Which excitation classes a density-matrix bound needs: the thiopyrylium ion (C₅H₅S⁺), (6e, 6o)

The model geometry is planar C2v, with these bond lengths in Å: C1–C2, C1–C5 1.39; C2–C3, C4–C5 1.37; C3–S, C4–S 1.69; C1–H1 1.08; C2–H2, C5–H5 1.08; C3–H3, C4–H4 1.08. Angles: C5–C1–C2 123°, C3–C2–C1 123°, H2–C2–C1 119°, H3–C3–C2 121°. H is the Coulomb Hamiltonian of 6 electrons in the 6 natural orbitals of a ¹A₁ CASSCF/6-31G solution, with 22 inner orbitals (13 a₁, 1 b₁, 8 b₂) kept full. This finite model is defined by its integrals in double precision, and its lower bounds say nothing about the continuum.

Orbitals (C2v labels; main atomic weights):
1 (b₁): π(C–C, C–S); C3/C4 2p 36%, S 3p 34%, C2/C5 2p 22%
2 (b₁): π(C1–C2, C1–C5); S 3p 37%, C1 2p 33%
3 (a₂): π(C2–C3, C4–C5); C3/C4 2p 57%, C2/C5 2p 43%
4 (b₁): π*(C–S); C3/C4 2p 38%, C1 2p 33%
5 (a₂): π*(C2–C3, C4–C5); C2/C5 2p 57%, C3/C4 2p 43%
6 (b₁): π*(C–C); C2/C5 2p 46%, C3/C4 2p 25%

The determinant Φ with occupations |222000⟩ lies at −589.3816 hartree. E is H's lowest singlet eigenvalue, in millihartree (mEh) from there, and −E will be called the correlation energy. If operators are sorted by whether each index is filled or empty in Φ, which classes tighten the lower bound?

Energy bounds are rounded outwards (lower ones down, upper ones up). The gaps and percentages that follow come from the printed numbers.

⟨H⟩ is linear in the one- and two-electron density matrices (the moments), so its minimum under conditions that every state obeys is a lower bound, here certified in interval arithmetic. The minimizing moments are called the optimum. With annihilators a, occupations n = a†a and their total N, ⟨B†B⟩ ≥ 0 for any linear combination B of monomials aa (D), a†a† (Q) or a†a (G). For aaa (T1) or a†aa (T2), the three-electron terms cancel in ⟨B†B + BB†⟩ ≥ 0. The moments are spin-invariant, and obey the sum rules ⟨X(N − 6)⟩ = ⟨XS_z⟩ = 0 for X = 1 or a†a.

Full CI (95 ¹A₁ functions) gives a state Ψ with the leading weights |222000⟩ 0.891, |211110⟩ 0.020, |202200⟩ 0.019, |220020⟩ 0.017, |121011⟩ 0.011, |112101⟩ 0.0074 and occupations 1.959, 1.914, 1.902, 0.100, 0.087, 0.039. Ψ proves E ≤ −72.787 and is numerically exact, so a lower bound's gap to that is its own slack. DQG gives E ≥ −85.67 in 0.2 s, a gap of 12.883 mEh, or 18% of the correlation energy.

Write o for an annihilator on the filled orbitals 1, 2 and 3, and v for one on the empty 4, 5 and 6. The column Φ has ⟨B†B⟩, or ⟨B†B + BB†⟩, in Φ for a monomial B on distinct spin orbitals. Moments are uncertified. Barring one class of monomials from the B of DQG gives:
class | monomials | Φ | E ≥ without it | factor on the gap
oo (D) | C(6,2) = 15 | 1 | −90.98 | ×1.41
ov (D) | 6×6 = 36 | 0 | −90.17 | ×1.35
vv (D) | C(6,2) = 15 | 0 | −91.08 | ×1.42
o†o† (Q) | C(6,2) = 15 | 0 | −91.59 | ×1.46
o†v† (Q) | 6×6 = 36 | 0 | −89.74 | ×1.32
v†v† (Q) | C(6,2) = 15 | 1 | −91.45 | ×1.45
o†o (G) | 6×6 = 36 | 0 | −123.2 | ×3.91
o†v (G) | 6×6 = 36 | 0 | −179.7 | ×8.30
v†o (G) | 6×6 = 36 | 1 | −167.0 | ×7.31
v†v (G) | 6×6 = 36 | 0 | −130.8 | ×4.50

Without vv, the optimum violates D, for example on orbitals 2 [π(C1–C2, C1–C5)], 4 [π*(C–S)] and 6 [π*(C–C)]. Take B₁ = a₂↓a₂↑, B₂ = a₄↓a₄↑ and B₃ = a₆↓a₆↑.
rounded mean of | Ψ | optimum
B₁†B₁ = n₂↑n₂↓ | 0.939 | 0.931
B₂†B₂ = n₄↑n₄↓ | 0.030 | 0.034
B₃†B₃ = n₆↑n₆↓ | 0.005 | 0.009
B₁†B₂ = a†₂↑a†₂↓a₄↓a₄↑ | −0.139 | −0.164
B₁†B₃ = a†₂↑a†₂↓a₆↓a₆↑ | −0.034 | −0.065
B₂†B₃ = a†₄↑a†₄↓a₆↓a₆↑ | 0.009 | −0.001
For B = B₁ + 4B₂ + 4B₃, the last column gives ⟨B†B⟩ = 0.931 + 16×0.034 + 16×0.009 − 8×0.164 − 8×0.065 − 32×0.001 = −0.245, against 0.403 in Ψ.

Without o†o†, the optimum violates Q, for example on orbitals 2 [π(C1–C2, C1–C5)] and 4 [π*(C–S)]. Take B₁ = a†₄↑a†₄↓ and B₂ = a†₂↑a†₂↓.
rounded mean of | Ψ | optimum
B₁†B₁ = (1−n₄↑)(1−n₄↓) = 1 − n₄↑ − n₄↓ + n₄↑n₄↓ | 0.931 | 0.914
B₂†B₂ = (1−n₂↑)(1−n₂↓) = 1 − n₂↑ − n₂↓ + n₂↑n₂↓ | 0.026 | 0.026
B₁†B₂ = a₄↓a₄↑a†₂↑a†₂↓ = a†₂↑a†₂↓a₄↓a₄↑ | −0.139 | −0.171
In the last column the cross term's size exceeds the Cauchy–Schwarz limit √(0.914×0.026) = 0.154. For B = B₁ + 5B₂, ⟨B†B⟩ = 0.914 + 25×0.026 − 10×0.171 = −0.146, against 0.191 in Ψ.

Without o†v, the optimum violates G, for example on orbitals 2 [π(C1–C2, C1–C5)], 3 [π(C2–C3, C4–C5)], 4 [π*(C–S)] and 5 [π*(C2–C3, C4–C5)]. Take B₁ = a†₄↓a₂↓, B₂ = a†₂↑a₄↑ and B₃ = a†₃↓a₅↓.
rounded mean of | Ψ | optimum
B₁†B₁ = n₂↓(1−n₄↓) = n₂↓ − n₂↓n₄↓ | 0.937 | 0.846
B₂†B₂ = (1−n₂↑)n₄↑ = n₄↑ − n₂↑n₄↑ | 0.030 | 0.127
B₃†B₃ = (1−n₃↓)n₅↓ = n₅↓ − n₃↓n₅↓ | 0.029 | 0.119
B₁†B₂ = a†₂↓a₄↓a†₂↑a₄↑ = a†₂↑a†₂↓a₄↓a₄↑ | −0.139 | −0.187
B₁†B₃ = a†₂↓a₄↓a†₃↓a₅↓ = a†₂↓a†₃↓a₅↓a₄↓ | −0.071 | −0.322
B₂†B₃ = a†₄↑a₂↑a†₃↓a₅↓ = −a†₃↓a†₄↑a₅↓a₂↑ | 0.021 | −0.003
For B = B₁ + B₂ + 2B₃, the last column gives ⟨B†B⟩ = 0.846 + 0.127 + 4×0.119 − 2×0.187 − 4×0.322 − 4×0.003 = −0.225, against 0.605 in Ψ.

Now add one three-index class to DQG. An eigenvalue is the least value of a condition's mean square over B with coefficients of norm 1, here at the DQG optimum (– if above −10⁻⁵).
class | monomials | Φ | eigenvalue | E ≥ | gap closed
ooo (T1) | C(6,3) = 20 | 1 | – | −85.67 | 0%
oov (T1) | C(6,2)×6 = 90 | 0 | −0.0098 | −82.76 | 23%
ovv (T1) | 6×C(6,2) = 90 | 0 | −0.010 | −82.82 | 22%
vvv (T1) | C(6,3) = 20 | 1 | – | −85.67 | 0%
o†oo (T2) | 6×C(6,2) = 90 | 0 | −0.0022 | −85.64 | 0.2%
o†ov (T2) | 6×6×6 = 216 | 0 | −0.015 | −82.53 | 24%
o†vv (T2) | 6×C(6,2) = 90 | 1 | – | −85.67 | 0%
v†oo (T2) | 6×C(6,2) = 90 | 1 | – | −85.67 | 0%
v†ov (T2) | 6×6×6 = 216 | 0 | −0.014 | −83.02 | 21%
v†vv (T2) | 6×C(6,2) = 90 | 0 | −0.00027 | −85.67 | 0%

Within o†ov, the DQG optimum violates T2, for example on orbitals 1 [π(C–C, C–S)], 2 [π(C1–C2, C1–C5)] and 5 [π*(C2–C3, C4–C5)]. Take B₁ = a†₂↓a₅↑a₂↑ and B₂ = a†₂↓a₅↑a₁↑ (braces are anticommutators).
rounded mean of | Ψ | DQG
{B₁†, B₁} = n₂↑(1−n₂↓)n₅↑ + (1−n₂↑)n₂↓(1−n₅↑) = n₂↓ − n₂↑n₂↓ + n₂↑n₅↑ − n₂↓n₅↑ | 0.007 | 0.004
{B₂†, B₂} = n₁↑(1−n₂↓)n₅↑ + (1−n₁↑)n₂↓(1−n₅↑) | 0.011 | −0.002
{B₁†, B₂} = [(1−n₂↓)n₅↑ − n₂↓(1−n₅↑)]a†₂↑a₁↑ = −(n₂↓ − n₅↑)a†₂↑a₁↑ | −0.001 | −0.007
The last column's −0.002 for B₂ is already impossible, and the cross term makes it worse. For B = B₁ + B₂, ⟨B†B + BB†⟩ = 0.004 − 0.002 − 2×0.007 = −0.012, against 0.016 in Ψ. Alone, this 2×2 block gives E ≥ −85.48, closing 1.5% of the gap.

Two classes in the same B also bring their cross terms. The best six of the 21 pairs within T1 or T2:
pair | their separate shares | E ≥ | gap closed
ooo with ovv | 0% and 22% | −79.92 | 45%
oov with vvv | 23% and 0% | −79.98 | 44%
oov with ovv | 23% and 22% | −80.05 | 44%
o†ov with v†ov | 24% and 21% | −80.38 | 41%
o†vv with v†ov | 0% and 21% | −80.46 | 40%
o†ov with v†oo | 24% and 0% | −80.86 | 37%

Across ooo and ovv, the DQG optimum violates T1, for example on orbitals 1 [π(C–C, C–S)], 2 [π(C1–C2, C1–C5)], 3 [π(C2–C3, C4–C5)], 4 [π*(C–S)] and 5 [π*(C2–C3, C4–C5)]. Take B₁ = a₃↑a₂↓a₁↑, B₂ = a₅↓a₅↑a₃↑ and B₃ = a₅↓a₄↑a₁↑.
rounded mean of | Ψ | DQG
{B₁†, B₁} = n₁↑n₂↓n₃↑ + (1−n₁↑)(1−n₂↓)(1−n₃↑) = 1 − n₁↑ − n₂↓ − n₃↑ + n₁↑n₂↓ + n₁↑n₃↑ + n₂↓n₃↑ | 0.9027 | 0.9058
{B₂†, B₂} = n₃↑n₅↑n₅↓ + (1−n₃↑)(1−n₅↑)(1−n₅↓) | 0.0124 | 0.0099
{B₃†, B₃} = n₁↑n₄↑n₅↓ + (1−n₁↑)(1−n₄↑)(1−n₅↓) | 0.0157 | 0.0081
{B₁†, B₂} = [n₃↑ + (1−n₃↑)]a†₁↑a†₂↓a₅↓a₅↑ = a†₁↑a†₂↓a₅↓a₅↑ | −0.0207 | −0.0368
{B₁†, B₃} = [n₁↑ + (1−n₁↑)]a†₂↓a†₃↑a₅↓a₄↑ = a†₂↓a†₃↑a₅↓a₄↑ | −0.0704 | −0.0777
{B₂†, B₃} = [n₅↓ + (1−n₅↓)]a†₃↑a†₅↑a₄↑a₁↑ = a†₃↑a†₅↑a₄↑a₁↑ | −0.0046 | −0.0056
For B = B₁ + 5B₂ + 7B₃, the last column gives ⟨B†B + BB†⟩ = 0.9058 + 25×0.0099 + 49×0.0081 − 10×0.0368 − 14×0.0777 − 70×0.0056 = −0.2976, against 0.4674 in Ψ. Alone, this 3×3 block gives E ≥ −85.45, closing 1.7% of the gap.

Across oov and vvv, the DQG optimum violates T1, for example on orbitals 2 [π(C1–C2, C1–C5)], 3 [π(C2–C3, C4–C5)], 4 [π*(C–S)], 5 [π*(C2–C3, C4–C5)] and 6 [π*(C–C)]. Take B₁ = a₆↑a₅↑a₄↑ and B₂ = a₆↑a₃↑a₂↑.
rounded mean of | Ψ | DQG
{B₁†, B₁} = n₄↑n₅↑n₆↑ + (1−n₄↑)(1−n₅↑)(1−n₆↑) = 1 − n₄↑ − n₅↑ − n₆↑ + n₄↑n₅↑ + n₄↑n₆↑ + n₅↑n₆↑ | 0.8966 | 0.9023
{B₂†, B₂} = n₂↑n₃↑n₆↑ + (1−n₂↑)(1−n₃↑)(1−n₆↑) | 0.0109 | 0.0062
{B₁†, B₂} = [n₆↑ + (1−n₆↑)]a†₄↑a†₅↑a₃↑a₂↑ = a†₄↑a†₅↑a₃↑a₂↑ | −0.0706 | −0.0888
In the last column the cross term's size exceeds the Cauchy–Schwarz limit √(0.9023×0.0062) = 0.0748. For B = B₁ + 8B₂, ⟨B†B + BB†⟩ = 0.9023 + 64×0.0062 − 16×0.0888 = −0.1217, against 0.4646 in Ψ. Alone, this 2×2 block gives E ≥ −85.63, closing 0.3% of the gap.

From the best pair, classes are added according to the eigenvalue that they expose at the last optimum.
added | eigenvalue | spin-adapted operators | E ≥ | gap over −E | DQG gap closed | seconds
ooo, ovv | −0.015 | 45 | −79.92 | 9.8% | 45% | 0.2
oov | −0.0090 | 81 | −76.36 | 4.9% | 72% | 0.1
vvv | −0.0019 | 90 | −75.46 | 3.7% | 79% | 0.2
o†ov, v†ov | −0.00057 | 252 | −75.43 | 3.6% | 79% | 0.3
o†vv | −0.00073 | 288 | −75.24 | 3.4% | 81% | 0.4
o†oo | −0.00094 | 324 | −74.687 | 2.6% | 85% | 0.5
v†vv | −0.00096 | 360 | −74.020 | 1.7% | 90% | 0.6
v†oo | −0.00060 | 396 | −73.315 | 0.73% | 96% | 1.2

With 11% of the operators, ooo and ovv bring 47% of what all of T1 and T2 bring.